The Hartree–Fock weight in 8-hydroxyquinoline, from energy moments

8-Hydroxyquinoline, C₉H₇NO, has the SMILES Oc1cccc2cccnc12, whose order numbers its heavy atoms. It is held planar, with these (y, z) in Å: O1 (−2.40, −1.62), C2 (−1.07, −1.39), C3 (−0.15, −2.41), C4 (1.24, −2.12), C5 (1.70, −0.82), C6 (0.78, 0.26), C7 (1.14, 1.63), C8 (0.15, 2.59), C9 (−1.20, 2.19), N10 (−1.58, 0.93), C11 (−0.62, −0.03), H on O1 (−2.81, −0.73). The other hydrogens lie on the outer bisectors, with C–H = 1.09 Å. Ĥ is the Coulomb Hamiltonian of 8 of its 12 valence π electrons (68 electrons in all are frozen) in 8 orbitals: π₃² π₄² π₅² π₆² of Hartree–Fock (RHF) in 6-31G, and the lowest 4 of the 5 virtual π combinations closest to the STO-3G space. Its rounded integrals define a finite-basis problem, not the continuum one. Energies are in mEh, with totals counted from E(RHF) = −474.019 Eh. The Fock levels are π₃ −467, π₄ −409 (29% on C7), π₅ −340, π₆ −295 (26% on C5), π₇ 141 (25% on C7), π₈ 188, π₉ 266 (21% each on C2 and C5) and π₁₀ 354 (20% on C8). Percentages are uncertified weights of orbitals on atoms and, below, of vectors in excitations i → a of the RHF determinant (only the largest are listed).

ψ is the lowest of 1764 ¹A′ states (in Cs), with energy E₀. Bound w = |⟨Φ|ψ⟩|², for the RHF determinant Φ, from its Lanczos coefficients a_k (diagonal) and b_k, which encode its energy moments, and a sharp floor under the second level. Bounds are rounded outwards. Widths are taken from the printed bounds; other table entries, intermediate steps and diagnostics use unrounded values.

As exceptions, (V/D)², the share of the variance and the share of the slack come from the printed numbers.

The second ¹A′ level (41% π₆ → π₈), rounded down, is β = 173. A verified Cholesky factorization of Ĥ − β plus a rank-one term proves that only ψ lies below it (this step needs the whole matrix, and is not timed below). So w is Φ's whole weight below 173. These are the heaviest excitations in ψ, each with the norm V and mean energy D of its part of ĤΦ, and the first-order weight (V/D)² (all uncertified):
excitation | coupling V | energy D | (V/D)² | weight in ψ
π₅ π₆ → π₇ π₈ | 70 | 678 | 0.011 | 0.012
π₅² → π₈² | 60 | 642 | 0.0087 | 0.0086
π₆² → π₇² | 43 | 575 | 0.0056 | 0.0084
π₄ π₆ → π₇ π₉ | 46 | 790 | 0.0034 | 0.0046
π₄² → π₇² | 48 | 709 | 0.0046 | 0.0040

Their V² make up 27% of the variance, b₁² = 232.77². With a₁ = 0, Cantelli's inequality gives w ≥ 173²/(173² + 232.77²) ≈ 0.355. Next, a₂ = 820.34, so the Ritz values are 410.17 ∓ √(410.17² + 232.77²) = −61.45 and 881.79. As E₀ is below the first, averaging (Ĥ − 881.79)² in Φ gives w ≤ (232.77² + 881.79²)/943.24² ≈ 0.935 (Gauss). For the other side, the pivots of the Lanczos matrix minus β start from d₁ = −173, with d₂ = 820.34 − 173 + 232.77²/173 = 960.5. Closing the chain with a* = β + b₂²/d₂ = 173 + 385.04²/960.5 = 327.4 makes β an eigenvalue, with the levels −95.8, 173 and 1070.5 (Gauss–Radau) and the lowest eigenvector (1, −0.4114, 0.3744). No spectrum with these moments has less weight below β (Chebyshev–Markov–Stieltjes), so w ≥ 1/(1 + 0.4114² + 0.3744²) ≈ 0.763.

Repeating this for 9 steps (12 ms to find a_k and b_k), the lowest levels also enclose E₀ (Lehmann, Ritz). The last column uses the uncertified w = 0.90063:
k | a_k | b_k | d_k | a* | E₀ ≥ | E₀ ≤ | w ≥ | w ≤ | width/(1 − w)
1 | 0 | 233 | −173 | −140 | −313.2 | 0 | 0.355 | 1 | 6.5
2 | 820 | 385 | 961 | 327 | −95.8 | −61.4 | 0.763 | 0.935 | 1.7
3 | 1312 | 602 | 985 | 541 | −76.2 | −69.2 | 0.865 | 0.913 | 0.48
4 | 1520 | 727 | 979 | 713 | −72.9 | −71.0 | 0.889 | 0.906 | 0.17
5 | 1837 | 775 | 1123 | 708 | −71.98 | −71.48 | 0.8971 | 0.9022 | 0.051
6 | 1895 | 868 | 1187 | 808 | −71.75 | −71.60 | 0.8995 | 0.9013 | 0.018
7 | 1840 | 846 | 1032 | 867 | −71.690 | −71.643 | 0.90022 | 0.90085 | 0.0063
8 | 2017 | 876 | 1150 | 840 | −71.671 | −71.656 | 0.90048 | 0.90071 | 0.0023
9 | 2066 | 925 | 1226 | 871 | −71.6645 | −71.6598 | 0.900582 | 0.900658 | 0.00076

At k = 3, 74% of the slack is in the lower bound, whose spectrum puts 0.071 at 173. The true second level has 9.9×10⁻⁵, and the heaviest excited levels have 0.0065 at 450 (15% π₅ π₆ → π₇ π₈), 0.0062 at 455 (11% π₅ π₆ → π₇ π₈) and 0.0056 at 489 (16% π₅² → π₈²), uncertified. Lowering β to 51 or −23 would leave w ≥ 0.772 or 0.431. Knowing E₀ = −71.66 would give Eckart's w ≥ 173/244.66 ≈ 0.707, and Gordon's w ≤ 1/(1 + (71.66/232.77)²) ≈ 0.914, and then [0.877, 0.904] at k = 2, [0.8956, 0.9014] at k = 3 and [0.8993, 0.9009] at k = 4.